Hydrogen in a hard sphere with an electric field and a magnetic field

In atomic units and without spin, H = ½(p + A)² − 1/r + 0.4z, with A = (−y, x, 0), in the continuum ball r < 3, with ψ = 0 at its wall. Enclose E, the lowest level with L_z = −1. Levels are counted within that sector.

Bounds are rounded outwards (lower ones and floors down, upper ones up). Gaps come from the printed numbers.

Split off U = 0.4z + 0.5(x² + y²), which is at least −1.2 in the ball. The rest, including L_z, separates, and local energies bound its first levels:
level | orbital | at least | with U = −1.2
1 | 2p | −0.519 | −1.719
2 | 3d | 0.292 | −0.908
3 | 4f | 1.203 | 0.003
4 | 3p | 1.516 | 0.316
5 | 5g | 2.237 | 1.037
6 | 4d | 2.909 | 1.709

Try f = r(3 − r)Y(1, −1), where Y(ℓ, m) are normalized spherical harmonics with Condon–Shortley signs.
  zY(1, −1) = r[(√5/5)Y(2, −1)], and ⟨r⟩ = 15/8.
  (x² + y²)Y(1, −1) = r²[(4/5)Y(1, −1) − (2√14/35)Y(3, −1)], and ⟨r²⟩ = 15/4.
With ⟨½p²⟩ = 7/6 and ⟨1/r⟩ = 7/12, E ≤ 7/6 − 7/12 − 1 + 1.5 ≤ 1.084, and the variance is 2.046. Temple's bound E ≥ ⟨H⟩ − variance/(ρ − ⟨H⟩) needs a floor ρ under level 2 but above ⟨H⟩, and −0.908 is too low.

To raise it, replace U by sU − 1.2(1 − s), so that every level rises with s. A floor ρ for one level then stays valid at larger s. There, each negative root of (H − ρ)v = μ(H − ρ)²v in a basis gives a floor ρ + 1/μ for one of the levels below (Lehmann). With 105 polynomials, and each s chosen beforehand from their Ritz values:
s | floor used | new floors, from level 1 | seconds, given the matrices
0.25 | 1.709 for level 6 | −1.140, −0.352, 0.565, 0.942, 1.626 | 0.004
0.5 | 1.626 for level 5 | −0.608, 0.175, 1.094, 1.581 | 0.004
0.7 | 1.581 for level 4 | −0.214, 0.578, 1.503 | 0.004
1 | 1.503 for level 3 | 0.331, 1.152 | 0.004
With ρ = 1.152 as the floor for level 2, the single function f gives about 1.0833 − 2.046/0.0687, so E ≥ −29. Four orthogonal functions, each normalized, do better:
function | row of H | row of H² | coefficient
r(3 − r)Y(1, −1) | 1.083, 1.192, 0.346, −0.443 | 3.2198, 7.1924, 1.0224, −2.1307 | 10
r(3 − r)(r − 15/8)Y(1, −1) | 1.192, 3.307, 0.161, −0.343 | 7.1924, 22.6556, 1.5433, −3.5154 | −3
r²(3 − r)Y(2, −1) | 0.346, 0.161, 1.809, 0.409 | 1.0224, 1.5433, 6.7617, 1.7034 | −1
r³(3 − r)Y(3, −1) | −0.443, −0.343, 0.409, 2.982 | −2.1307, −3.5154, 1.7034, 16.2398 | 1
That mixture has ⟨H⟩ ≈ 57.76/111 ≈ 0.5204, ⟨H²⟩ ≈ 81.2213/111 ≈ 0.73172 and variance 0.4609, so −0.21 ≤ E ≤ 0.53.

Lehmann's lower bound is Temple's for the best mixture. Here it and Ritz's upper bound use polynomials in r, x, y and z that vanish at the wall, and Δ ≈ 0.821 is the distance to level 2.
degree | functions | Lehmann from 1.152 | Ritz | gap/Δ | seconds, given the matrices
2 | 1 | −29 | 2 | 38 | 0.003
3 | 3 | −0.27 | 0.52 | 0.96 | 0.003
4 | 6 | 0.24 | 0.39 | 0.18 | 0.003
5 | 10 | 0.293 | 0.347 | 0.066 | 0.003
6 | 15 | 0.3295 | 0.3348 | 0.0065 | 0.004
8 | 28 | 0.33163 | 0.33186 | 2.8e-4 | 0.004
10 | 45 | 0.331770 | 0.331789 | 2.3e-5 | 0.005
12 | 66 | 0.33178729 | 0.33178752 | 2.8e-7 | 0.008
The first floor, −0.908, is below E itself.

The best function has ⟨z⟩ ≈ −0.667 (f has 0) and ⟨x² + y²⟩ ≈ 1.60 (f has 3.00), and its largest weights are 0.7943 on Y(1, −1), 0.1425 on Y(2, −1), 0.0534 on Y(3, −1), 0.0081 on Y(4, −1) and 0.0015 on Y(5, −1) (uncertified).

Scaling the applied fields:
factor | steps in s | level 2's floor before | after | lower | upper
0.1 | 1 | 1.072 | 1.203 | 0.39220 | 0.39221
0.3 | 1 | 0.632 | 1.083 | 0.27753 | 0.27754
0.7 | 3 | −0.248 | 1.054 | 0.25108 | 0.25109
1 | 4 | −0.908 | 1.152 | 0.33178 | 0.33179
1.3 | 6 | −1.568 | 1.295 | 0.44221 | 0.44222